Exactly solvable pieces for the spin-2 Heisenberg model on the triangle-decorated hexagonal close-packed lattice, J = (1/2, 1, 3/4, 2/3)

Spins 2 sit on the infinite hexagonal close-packed lattice with an extra site joined to both ends of every bond. Its 3D cell has 14 sites (A1, A2, B1 to B6, C1 to C6), and A1(1,0,0) is A1 shifted by (1,0,0) cells. Each cell's 36 bonds form four symmetry classes:
class 1, J₁ = 1/2: A1–A1(1,0,0), A1–A1(0,1,0), A1–A1(1,1,0), A2–A2(1,0,0), A2–A2(0,1,0), A2–A2(1,1,0) (original bonds, making sheets)
class 2, J₂ = 1: A1–B1, A1–B1(1,1,0), A1–B5, A1–B5(1,0,0), A1–B6, A1–B6(0,−1,0), A2–B2, A2–B2(0,−1,0), A2–B3, A2–B3(−1,0,0), A2–B4, A2–B4(−1,−1,0) (making sheets)
class 3, J₃ = 3/4: A1–A2, A1–A2(−1,0,0), A1–A2(0,1,0), A1–A2(0,0,−1), A1–A2(−1,0,−1), A1–A2(0,1,−1) (original bonds, making a connected net)
class 4, J₄ = 2/3: A1–C1(−1,0,−1), A1–C2, A1–C3(0,1,−1), A1–C4(0,0,−1), A1–C5(−1,0,0), A1–C6, A2–C1, A2–C2(0,−1,0), A2–C3, A2–C4, A2–C5, A2–C6 (making a connected net)
H = Σ J Sᵢ·Sⱼ counts each bond once, with ħ = 1. Bound the ground-state energy per site, e.

Decimal bounds are rounded outwards (lower ones down, upper ones up). Gaps and percentages come from the printed numbers.

Let cₖ be the mean of ⟨S·S⟩ over class k. The classes have 3/7, 6/7, 3/7 and 6/7 bonds per site, so e = (3/14)c₁ + (6/7)c₂ + (9/28)c₃ + (4/7)c₄. An operator inequality on a small piece, averaged over its symmetry copies, constrains c₁, c₂, c₃ and c₄ in any state. Minimizing e under such constraints gives a lower bound. A piece's sites are numbered as listed, and a sum of spins shares its letter with its quantum number.

Single bonds allow −6 ≤ c₁, c₂, c₃, c₄ ≤ 4, so e ≥ −165/14, with the optimum c = (−6, −6, −6, −6).

Stars.
(a) On the twelve-arm star {A1, A2, B1, B5, B6, A2(−1,0,0), A2(0,1,0), A2(0,0,−1), B5(1,0,0), B6(0,−1,0), A2(−1,0,−1), A2(0,1,−1), B1(1,1,0)}, K = S₂+…+S₁₃ and T = S₁+K give S₁·K = (1/2)T(T+1) − (1/2)K(K+1) − 3, with minimum −50 at (K, T) = (24, 22) (next −48 at (23, 21), then −46 at (22, 20)). Its six class-2 and six class-3 bonds give 6c₂ + 6c₃ ≥ −50, which the last optimum's −72 violates.
(b) The twelve-arm star {A1, B1, B5, B6, C2, C6, B5(1,0,0), B6(0,−1,0), C4(0,0,−1), C5(−1,0,0), B1(1,1,0), C1(−1,0,−1), C3(0,1,−1)} has the levels of (a). Its six class-2 and six class-4 bonds give 6c₂ + 6c₄ ≥ −50, which the last optimum's −72 violates.
(c) The twelve-arm star {A1, B1, B5, B6, A1(1,0,0), A1(−1,0,0), A1(0,1,0), A1(0,−1,0), B5(1,0,0), B6(0,−1,0), A1(1,1,0), A1(−1,−1,0), B1(1,1,0)} has the levels of (a). Its six class-1 and six class-2 bonds give 6c₁ + 6c₂ ≥ −50, which the last optimum's −72 violates.
(d) On the 18-arm star {A1, A2, B1, B5, B6, C2, C6, A2(−1,0,0), A2(0,1,0), A2(0,0,−1), B5(1,0,0), B6(0,−1,0), C4(0,0,−1), C5(−1,0,0), A2(−1,0,−1), A2(0,1,−1), B1(1,1,0), C1(−1,0,−1), C3(0,1,−1)}, K = S₂+…+S₁₉ and T = S₁+K give S₁·K = (1/2)T(T+1) − (1/2)K(K+1) − 3, with minimum −74 at (K, T) = (36, 34) (next −72 at (35, 33), then −70 at (34, 32)). Its six class-2, six class-3 and six class-4 bonds give 6c₂ + 6c₃ + 6c₄ ≥ −74, which the last optimum's −108 violates.
By (a), (b), (c) and (d), e = (1/84)(6c₂ + 6c₃) + (3/56)(6c₂ + 6c₄) + (1/28)(6c₁ + 6c₂) + (1/24)(6c₂ + 6c₃ + 6c₄) ≥ −25/42 − 75/28 − 25/14 − 37/12 = −57/7, now at c = (−4, −13/3, −4, −4).

Simplices.
(e) On the triangle {A1, A2, C6}, T = S₁+S₂+S₃ gives S₁·S₂ + S₁·S₃ + S₂·S₃ = (1/2)T(T+1) − 9, with minimum −9 at T = 0 (next −8 at 1, then −6 at 2). Its bonds 1–2 (class 3) and 1–3, 2–3 (class 4) give c₃ + 2c₄ ≥ −9, which the last optimum's −12 violates.
(f) The triangle {A1, B1, A1(−1,−1,0)} has the levels of (e). Its bonds 1–3 (class 1) and 1–2, 2–3 (class 2) give c₁ + 2c₂ ≥ −9, which the last optimum's −38/3 violates.
(g) On the tetrahedron {A1, A2, A2(−1,0,0), A2(0,1,0)}, T = S₁+S₂+S₃+S₄ gives S₁·S₂ + S₁·S₃ + S₁·S₄ + S₂·S₃ + S₂·S₄ + S₃·S₄ = (1/2)T(T+1) − 12, with minimum −12 at T = 0 (next −11 at 1, then −9 at 2). Its bonds 2–3, 2–4, 3–4 (class 1) and 1–2, 1–3, 1–4 (class 3) give 3c₁ + 3c₃ ≥ −12, which the last optimum's −24 violates.
The new optimum also rests on a piece of an earlier kind.
(h) On the six-arm star {A1, B1, B5, B6, B5(1,0,0), B6(0,−1,0), B1(1,1,0)}, K = S₂+…+S₇ and T = S₁+K give S₁·K = (1/2)T(T+1) − (1/2)K(K+1) − 3, with minimum −26 at (K, T) = (12, 10) (next −24 at (11, 9), then −22 at (10, 8)). Its six bonds of class 2 give 6c₂ ≥ −26, which the last optimum's −26 just meets.
By (h), (e), (f) and (g), e = (1/12)(6c₂) + (2/7)(c₃ + 2c₄) + (5/28)(c₁ + 2c₂) + (1/84)(3c₁ + 3c₃) ≥ −13/6 − 18/7 − 45/28 − 1/7 = −545/84, now at c = (−1/3, −13/3, −11/3, −8/3).

Complete multipartite pieces gain nothing, as c = (−1/3, −13/3, −11/3, −8/3) still satisfies all 17 inequalities kept for these pieces, which aren't listed here.

Pieces with weighted inner bonds.
(i) On the triangle {B1, A1, A1(−1,−1,0)}, K = S₂+S₃ and T = S₁+K give 2S₁·K + S₂·S₃ = T(T+1) − (1/2)K(K+1) − 12, with minimum −16 at (K, T) = (3, 1) and (4, 2) (next −15 at (2, 0), then −13 at (2, 1)). Its bonds 2–3 (class 1) and 1–2, 1–3 (class 2), counted with their weights, give c₁ + 4c₂ ≥ −16, which the last optimum's −53/3 violates.
(j) On the triangle {C1, A2, A1(1,0,1)}, K = S₂+S₃ and T = S₁+K give 2S₁·K + 3S₂·S₃ = T(T+1) + (1/2)K(K+1) − 24, with minimum −21 at (K, T) = (1, 1) and (2, 0) (next −19 at (2, 1), then −18 at (0, 2)). Its bonds 2–3 (class 3) and 1–2, 1–3 (class 4), counted with their weights, give 3c₃ + 4c₄ ≥ −21, which the last optimum's −65/3 violates.
By (e), (i) and (j), e = (3/14)(c₃ + 2c₄) + (3/14)(c₁ + 4c₂) + (1/28)(3c₃ + 4c₄) ≥ −27/14 − 24/7 − 3/4 = −171/28, now at c = (1/3, −49/12, −3, −3).

Trial states give upper bounds.
Point the spins in a plane, with A1 at 0°, A2 at 120°, B1 at 180°, B2 at 300°, B3 at 300°, B4 at 300°, B5 at 180°, B6 at 180°, C1 at 240°, C2 at 240°, C3 at 240°, C4 at 240°, C5 at 240°, C6 at 240° in every cell. Then c₁ = 4cos 0°, c₂ = 4cos 180°, c₃ = 4cos 120° and c₄ = 4cos 120°, so e ≤ −61/14 < −4.3571.
Put A2, B1, B5 and B6 down and A1, B2, B3, B4, C1, C2, C3, C4, C5 and C6 up in every cell. Then 0 of 6, 12 of 12, 6 of 6 and 6 of 12 bonds are antiparallel, so c = (4, −4, −4, 0) and e ≤ −27/7 < −3.8571.
On each antiparallel bond, with i up and j down, now apply exp(−2iθ SˣᵢSʸⱼ), and write s = sin θ, u = cos θ. These gates commute, and a partner of spin S shortens a site's mean spin by u^(2S). Summing 2S over a site's partners gives m = 48 (A1), 72 (A2), 8 (B1, B2, B3, B4, B5, B6) and 4 (C1, C2, C3, C4, C5, C6). With g = uᵐ⁻¹, a gated bond's ⟨S·S⟩ is multiplied by gᵢgⱼ + s(gᵢ + gⱼ), and any other's by u^(2S) for each partner that its ends don't share:
  c₁ = 2u⁷² + 2u¹²⁰
  c₂ = −2u⁵⁴ − 2u⁷⁸ − 4su⁷ − 2su⁴⁷ − 2su⁷¹
  c₃ = −4u¹¹⁸ − 4su⁴⁷ − 4su⁷¹
  c₄ = 2u⁴⁴ − 2u⁷⁴ − 2su³ − 2su⁷¹
At s = 0.03, c ≈ (3.8310, −4.1194, −4.0268, −0.0917) and e ≤ −4.0567.

Each row keeps the pieces above it, except in the last column. Gaps run from the exact fractions above to the −61/14 of the coplanar state, relative to its magnitude.
pieces added | inequalities kept for these pieces (the strongest for each left side) | e ≥ | gap | e ≥ from these and single bonds
single bonds | 8 | −11.7858 | 170% | −11.7858
stars | 15 | −8.1429 | 87% | −8.1429
simplices | 5 | −6.4881 | 49% | −7.2858
complete multipartite pieces | 17 | −6.4881 | 49% | −10.7143
pieces with weighted inner bonds | 646 | −6.1072 | 40% | −6.1072
The last column also rests on:
  c₁ + c₃ + 2c₄ ≥ −20, from equal weights on the square {A1, A2, C6, A1(1,0,0)} (opposite corners first)
  2c₂ + 2c₃ ≥ −20, from equal weights on the square {A1, B2, A2, A2(0,1,0)} (opposite corners first)
  2c₃ + 5c₄ ≥ −21, from weights 3 (2–3) and 2 (1–2, 1–3) on the triangle {A1, A2, C6}
  for simplices, e = (3/7)c₂ + (1/28)c₃ + (2/7)(c₃ + 2c₄) + (3/14)(c₁ + 2c₂) ≥ −18/7 − 3/14 − 18/7 − 27/14 = −51/7
  for complete multipartite pieces, e = (3/4)c₂ + (1/7)c₄ + (3/14)(c₁ + c₃ + 2c₄) + (3/56)(2c₂ + 2c₃) ≥ −9/2 − 6/7 − 30/7 − 15/14 = −75/7
  for pieces with weighted inner bonds, e = (3/14)(c₁ + 4c₂) + (3/49)(2c₃ + 5c₄) + (13/196)(3c₃ + 4c₄) ≥ −24/7 − 9/7 − 39/28 = −171/28
Of the inequalities kept in all rows together, 670 aren't printed above, as no bound in the table needs them.

So −6.1072 ≤ e ≤ −4.3571. The coplanar state, with c = (4, −4, −2, −2), leaves slack 3 in (e), 4 in (i) and 7 in (j). Multiplied by 3/14, 3/14 and 1/28, that is 37%, 49% and 14% of the gap of 7/4. With e ≤ −61/14, single bonds and the lettered inequalities force −4.334 ≤ c₂ ≤ −0.666; c₃ ≥ −5.637; c₄ ≤ 0.775.

Varying J₄ alone also uses:
  6c₄ ≥ −26, from equal weights on the six-arm star {A1, C2, C6, C4(0,0,−1), C5(−1,0,0), C1(−1,0,−1), C3(0,1,−1)}
  c₃ + 4c₄ ≥ −16, from weights 2 (1–2, 1–3) and 1 (2–3) on the triangle {C1, A2, A1(1,0,1)}
  2c₃ + 6c₄ ≥ −24, from weights 3 (1–2, 1–3) and 2 (2–3) on the triangle {C1, A2, A1(1,0,1)}
  12c₁ + 30c₃ ≥ −86, from weights 5 (1–2, 1–3, 1–4, 1–5, 1–6, 1–7) and 2 (2–3, 2–4, 3–4, 5–6, 5–7, 6–7) on the 7-site piece {A1, A2, A2(−1,0,0), A2(0,1,0), A2(0,0,−1), A2(−1,0,−1), A2(0,1,−1)}
The bound is then a broken line:
J₄ | optimal c | e ≥
0 to 1/2 | (4/3, −13/3, −17/5, −27/10) | −633/140 − (81/35)J₄
1/2 to 9/8 | (1/3, −49/12, −3, −3) | −123/28 − (18/7)J₄
9/8 to 3/2 | (0, −4, 0, −4) | −24/7 − (24/7)J₄
3/2 to 2 | (0, −4, 4/3, −13/3) | −3 − (26/7)J₄